Stretching zero-point energy of dichlorodisulfane

Consider the 3 bonds of dichlorodisulfane (SMILES ClSSCl), with the dihedral Cl–S–S–Cl near 85°, leaving out all other motion: 1 and 2 are S–Cl (2.098 Å, a = 1.61 Å⁻¹); 3 is S–S (1.950 Å, a = 1.89 Å⁻¹). With Δrᵢ a bond's extension and aᵢ its Morse parameter, let xᵢ = aᵢΔrᵢ ∈ ℝ, pᵢ = −i∂/∂xᵢ and yᵢ = 1 − exp(−xᵢ). Wilson's kinetic matrix and B3LYP/def2-TZVPP force constants, rounded and without couplings under 0.4%, give symmetric matrices g and f. In cm⁻¹, H = p·gp + y·fy, with

p·gp = 2.62(p₁² + p₂²) + 3.77p₃² − 1.1(p₁p₃ + p₂p₃),
y·fy = 17900(y₁² + y₂²) + 21600y₃² + 2000y₁y₂ + 7600(y₁y₃ + y₂y₃).

Bound its lowest eigenvalue E. All claims are about this model, not about experiment.

Bounds, including any figure marked "at least", are rounded outwards (lower ones down, upper ones up); within lower bounds, ε and d·η/2 are rounded up, and the bonds' energies down, while the full N is shrunk slightly. The percentages below come from the printed numbers.

Uncoupled, each bond would be a Morse oscillator with energy √(gᵢᵢfᵢᵢ) − gᵢᵢ/4, in all 2·215.904 + 284.420 = 716.228. Since |2gᵢⱼpᵢpⱼ| ≤ ε(gᵢᵢpᵢ² + gⱼⱼpⱼ²) for ε = |gᵢⱼ|/√(gᵢᵢgⱼⱼ), and likewise for f, paying for the cross terms leaves the shares (0.824, 0.824, 0.648) of the gᵢᵢ and (0.75, 0.75, 0.612) of the fᵢᵢ. So E ≥ 2·169.7 + 179.09 = 518.49, and with one quantum in bond 1 the next level is at least 854.66.

Completing a square with any vector field F(x) gives p·gp ≥ div F − F·g⁻¹F. Take F = N(y − η) for a matrix N with diagonal d, so that div F = Σdᵢ(1 − yᵢ), and put η = f⁻¹d/2. What remains is a quadratic form, and

E ≥ tr N − d·η/2 whenever f − Nᵀg⁻¹N ⪰ 0.

For N = diag(210.4, 210.4, 274.4) that matrix has the pivots 453, 7.48, 11.8, and E ≥ 695.2 − 1.62. The choice N = √(gf) makes the matrix vanish. Its trace is half the sum of the harmonic frequencies 420.8, 428.1, 554.2, which before their rounding is at least 701.553. It has d = (211.75, 211.75, 278.06) and η = (0.00464, 0.00464, 0.00481), whose unrounded values give d·η/2 ≤ 1.650. A rounded version that passes the test exactly is N = [211.74, 1.33, −3.92; 1.33, 211.74, −3.92; 8, 8, 278.05], which gives 699.880.

From above, take the product of exp(−bᵢ(1 − mᵢ)xᵢ + bᵢyᵢ), with b = (82.66, 82.66, 75.69) and means ⟨y⟩ = m = (0.00474, 0.00474, 0.00494). Its energy is 357.51 (kinetic) + 357.51 (variances) + 1.73 (m·fm). Ritz's method multiplies it by polynomials in y. Each distance below is to the best opposite bound, 699.9453 or 699.9465, relative to the anharmonic correction 1.650.

method | bound | distance | time
N diagonal | ≥ 693.58 | 386% | 30 ms
N on bonds that meet (7 entries) | ≥ 699.53 | 25% | 30 ms
N full (9 entries) | ≥ 699.903 | 2.6% | 4 ms
degree 0 (1 function) | ≤ 716.8 | 1020% | 30 ms
degree 2 (10 functions) | ≤ 700.57 | 38% | 20 ms
degree 4 (35 functions) | ≤ 699.972 | 1.6% | 20 ms
degree 6 (84 functions) | ≤ 699.9474 | 0.13% | 20 ms
degree 8 (165 functions) | ≤ 699.9465 | 0.073% | 30 ms

Temple's inequality, with the variance 0.1688 at degree 8 and the next level's bound 854.66, gives E ≥ 699.9453. That beats the full N. So 699.9453 ≤ E ≤ 699.9465 for dichlorodisulfane, and the uncoupled value is too high by at least 16.

Forcing some entries of N to zero, and maximizing its trace again, shows what the 2 kinds of pair with the largest |NᵢⱼNⱼᵢ| are worth; the loss is the fall in the lower bound. Couplings are relative to the geometric mean of the diagonal, and the correlation of the y's is the Ritz state's.

pairs | bonds | in g | in f | correlation | loss
(1,3) (2,3) | S–Cl, S–S | −0.175 | 0.193 | −0.179 | 5.1
(1,2) | S–Cl, S–Cl | 0 | 0.056 | −0.010 | 0.37

Gaps and ratios use the printed bounds unless stated. Intermediate decimals and uncertified values are each rounded from full precision. The final lower bound is from Temple's inequality. The rounded N that is printed proves less.